Model of an ion on its first red and second blue sidebands: lowest level of a sector

A doublet (σz = ±1, σ₊ = σ₋† = |↑⟩⟨↓|) couples to an untruncated oscillator a. In units of a's quantum,
H = a†a + σz + 0.4(aσ₊ + a†σ₋) + 0.25(a†²σ₊ + a²σ₋).
Enclose the lowest energy E among the states that H connects to |0,↓⟩ (no quanta).

Bounds are rounded outwards (lower ones down, upper ones up). Gaps, misses and percentage errors come from the printed numbers.

aσ₊ annihilates |0,↓⟩, and a†²σ₊ and a†σ₋ alternately generate |0,↓⟩, |2,↑⟩, |3,↓⟩, |5,↑⟩, |6,↓⟩, …. In this chain d(n) = ⟨n|H|n⟩ and β(n) = ⟨n−1|H|n⟩², counting sites from 0.
|3j,↓⟩: d(2j) = 3j − 1, β(2j) = 0.16(3j).
|3j+2,↑⟩: d(2j+1) = (3j+2) + 1 = 3j + 3, β(2j+1) = 0.0625(3j+2)(3j+1).
Thus d = −1, 3, 2, 6, 5, 9, 8, 12, … and β = 0, 0.125, 0.48, 1.25, 0.96, 3.5, 1.44, 6.875, ….

For any weight q > 0, a link can lower the energy by at most qψ(n)² + (β/q)ψ(n−1)², by a completed square. So H ≥ diag R, with R(n) = d(n) − q(n) − β(n+1)/q(n+1) and q(0) = 0. The weights q(2j) = 0.1(3j) and q(2j+1) = 3j+2 give
R(2j) = 3j − 1 − 0.1(3j) − 0.0625(3j+1) = 2.5125j − 1.0625,
R(2j+1) = 3j + 3 − (3j+2) − 1.6 = −0.6.
So R = −1.0625, −0.6, 1.45, −0.6, 3.9625, … and E ≥ R(0) = −1.0625.

Now keep sites 0 to 3 exact. For the tail, q(2j) = 0.625(3j) and q(2j+1) = 0.625(3j+2) give
R(2j) = 3j − 1 − 0.625(3j) − 0.1(3j+1) = 0.825j − 1.1,
R(2j+1) = 3j + 3 − 0.625(3j+2) − 0.256 = 1.125j + 1.494.
Beyond site 3, R(n) ≥ R(4) = 0.55 ≥ x = −1.0325, so there the pivots of H − x, eliminated inwards by p(n) = d(n) − x − β(n+1)/p(n+1), are at least q(n). From q(4) = 3.75, rounding down:
p(3): 7.0325 − 0.96/3.75 → 6.7765
p(2): 3.0325 − 1.25/6.7765 → 2.848
p(1): 4.0325 − 0.48/2.848 → 3.8639
p(0): 0.0325 − 0.125/3.8639 → 0.0001
All are positive, so E ≥ −1.0325. The state ψ = (100, −9, 2) has Σψ² = 10085 and Σdψ² = −10000 + 243 + 8 = −9749, and the links subtract 2(900√0.125 + 18√0.48) ≥ 661.3, so ⟨H⟩ ≤ (−9749 − 661.3)/10085 ≤ −1.0322.

The coupling lowers the level by S = d(0) − E ≈ 0.0324. Each row is a separate certificate, whose pivots keep more digits than the worked ones.
last site kept | lower (pivots) | upper (chain cut there) | gap/S | time
1 | −1.0331 | −1.0310 | 0.065 | 3 ms
2 | −1.03247 | −1.03226 | 0.0065 | 3 ms
3 | −1.0323516 | −1.0323482 | 1.0e-4 | 3 ms
4 | −1.03235053 | −1.03235024 | 9.0e-6 | 3 ms
5 | −1.0323503800 | −1.0323503764 | 1.1e-7 | 4 ms

The bound −1.0625 misses by 93% of S, of which 17% is ⟨R⟩ − R(0) and 83% the dropped squares. Uncertified, ⟨a†a⟩ ≈ 0.0181 and ⟨σz⟩ ≈ −0.983.

Second-order perturbation theory about site 0 gives −1 − 0.125/4 ≈ −1.031250, which is too high by 3.4% of S. Fourth order adds (0.125/4²)(0.125/4 − 0.48/3) ≈ −0.001006, and the sum, −1.032256, is too high by 0.29% of S.

With the couplings scaled by λ, new round weights, and the miss and S taken from each row's upper bound:
λ | bound from the least R | E | its miss/S
0.25 | −1.00625 | [−1.00196, −1.00195] | 221%
0.5 | −1.02500 | [−1.00788, −1.00787] | 218%
1.5 | −1.1875 | [−1.0767, −1.0766] | 145%
2 | −1.250 | [−1.150, −1.149] | 68%
3 | −2.600 | [−1.800, −1.799] | 100%